Temple and Lehmann bounds for a Coulomb potential with an exponential well in the s wave

In the continuum in three dimensions, H = −½∇² + V(r) in atomic units, with V(r) = −1/r − 0.5e^(−r). Bound the lowest level E with ℓ = 0, using N-term polynomials in r times r e^(−1.25r) or in r² times r e^(−0.4r²) as reduced radial functions. Errors are relative to the binding energy.

Bounds are rounded outwards (lower ones down, upper ones up), and Temple's parameter ρ is rounded down. Errors and the gap come from the printed numbers.

Temple's bound, E ≥ ⟨H⟩ − σ²/(ρ − ⟨H⟩) with σ² = ⟨H²⟩ − ⟨H⟩², follows from (H − E)(H − ρ) ≥ 0. It needs a ρ above ⟨H⟩ and no higher than the rest of this sector's spectrum. Interval arithmetic shows V ≥ −1.185/r. That Coulomb potential, a constant plus ½[−b/r] with b = 2.37, adds ½[−b²/(2n + 2)²] to that constant for n nodes. It therefore has its second level at ½[−(2.37/4)²] ≈ −0.1755, so take ρ = −0.18. For reference, node counting gives −0.658765333 < E < −0.658765332. The tables give the N-term Ritz upper bound, that state's variance and Temple bound, and Lehmann's lower bound. Brackets give errors from the middle of the node count's interval.

For u = r e^(−1.25r), Hu/u = 0.25/r − 0.78125 − 0.5e^(−r). ⟨1/r⟩ = 5/4 = 1.25 and ⟨e^(−r)⟩ = 125/343 ≈ 0.364431, so ⟨H⟩ ≈ −0.650966. The square is 0.0625/r² − 0.390625/r + 0.6103515625 − 0.25e^(−r)/r + 0.78125e^(−r) + 0.25e^(−2r), so ⟨H²⟩ ≈ 0.1953125 − 0.4882813 + 0.6103516 − 0.1594388 + 0.2847121 + 0.0428669 ≈ 0.485523 and σ² ≈ 0.06177. Temple subtracts 0.06177/0.4710 ≈ 0.1311.
With u normalized and ru added, the matrices of 1, H and H² are S ≈ [[1, 1.2], [1.2, 1.92]], H ≈ [[−0.650966, −0.843685], [−0.843685, −0.878497]] and G ≈ [[0.485523, 0.301914], [0.301914, 1.74706]]. From the unrounded entries, Ritz's equation is λ² + 0.2156406λ − 0.2915266 ≈ 0. Lehmann's bound, the best Temple bound in the span, is the root below ρ of det(G − ρH − λ(H − ρS)), here λ² − 5.288037λ − 3.935085 ≈ 0.
N | Ritz | its σ² | its Temple bound | Lehmann
1 | −0.6509 (1.2%) | 0.0618 | −0.783 (19%) | −0.783 (19%)
2 | −0.65841 (0.054%) | 0.00657 | −0.673 (2.2%) | −0.6615 (0.42%)
3 | −0.658677 (0.013%) | 0.00173 | −0.6623 (0.54%) | −0.65922 (0.069%)
4 | −0.6587556 (0.0015%) | 0.000215 | −0.65921 (0.068%) | −0.658808 (0.0065%)
6 | −0.658765291 (6.3×10⁻⁶%) | 4.17×10⁻⁷ | −0.65876617 (0.00013%) | −0.658765421 (0.000013%)
At N = 6 (80 ms), the Ritz state's innermost 1% of probability carries 70% of σ², and its outermost 1% carries 6%. The node count's ρ = −0.142 would take Lehmann's bound to −0.658765381 (7.4×10⁻⁶%).

For u = r e^(−0.4r²), Hu/u = −1/r + 1.2 − 0.32r² − 0.5e^(−r). ⟨1/r⟩ = 0.8√5/√π ≈ 1.009253, ⟨r²⟩ = 15/8 = 1.875 and ⟨e^(−r)⟩ ≈ 0.3225076, so ⟨H⟩ ≈ −0.570507. The square is 1/r² − 2.4/r + 1.44 + 0.64r − 0.768r² + 0.1024r⁴ + e^(−r)/r − 1.2e^(−r) + 0.32r²e^(−r) + 0.25e^(−2r), so ⟨H²⟩ ≈ 1.6000 − 2.4222 + 1.4400 + 0.8074 − 1.4400 + 0.6000 + 0.4226 − 0.3870 + 0.1282 + 0.0323 ≈ 0.7813 and σ² ≈ 0.4558. Temple subtracts 0.4558/0.3905 ≈ 1.167.
Adding r²u gives S ≈ [[1, 1.875], [1.875, 5.85938]], H ≈ [[−0.570507, −1.08682], [−1.08682, −1.02459]] and G ≈ [[0.781264, 0.948894], [0.948894, 3.11054]]. From the unrounded entries, Ritz's equation is λ² + 0.124506λ − 0.254571 ≈ 0. Lehmann's is λ² + 0.0115746λ − 2.47397 ≈ 0.
N | Ritz | its σ² | its Temple bound | Lehmann
1 | −0.570 (13%) | 0.456 | −1.74 (164%) | −1.74 (164%)
2 | −0.570 (13%) | 0.448 | −1.72 (161%) | −1.579 (140%)
3 | −0.6246 (5.2%) | 0.401 | −1.527 (132%) | −1.238 (88%)
4 | −0.626 (5.0%) | 0.4114 | −1.549 (135%) | −1.206 (83%)
6 | −0.640 (2.8%) | 0.393 | −1.495 (127%) | −1.080 (64%)
8 | −0.646 (1.9%) | 0.377 | −1.456 (121%) | −1.011 (53%)
At N = 8 (2.3 s), the Ritz state's innermost 1% of probability carries 82% of σ², and its outermost 1% carries 1%.

With ρ = −0.18, the tables give at best −0.658765421 ≤ E ≤ −0.658765291, a gap of 0.000020%.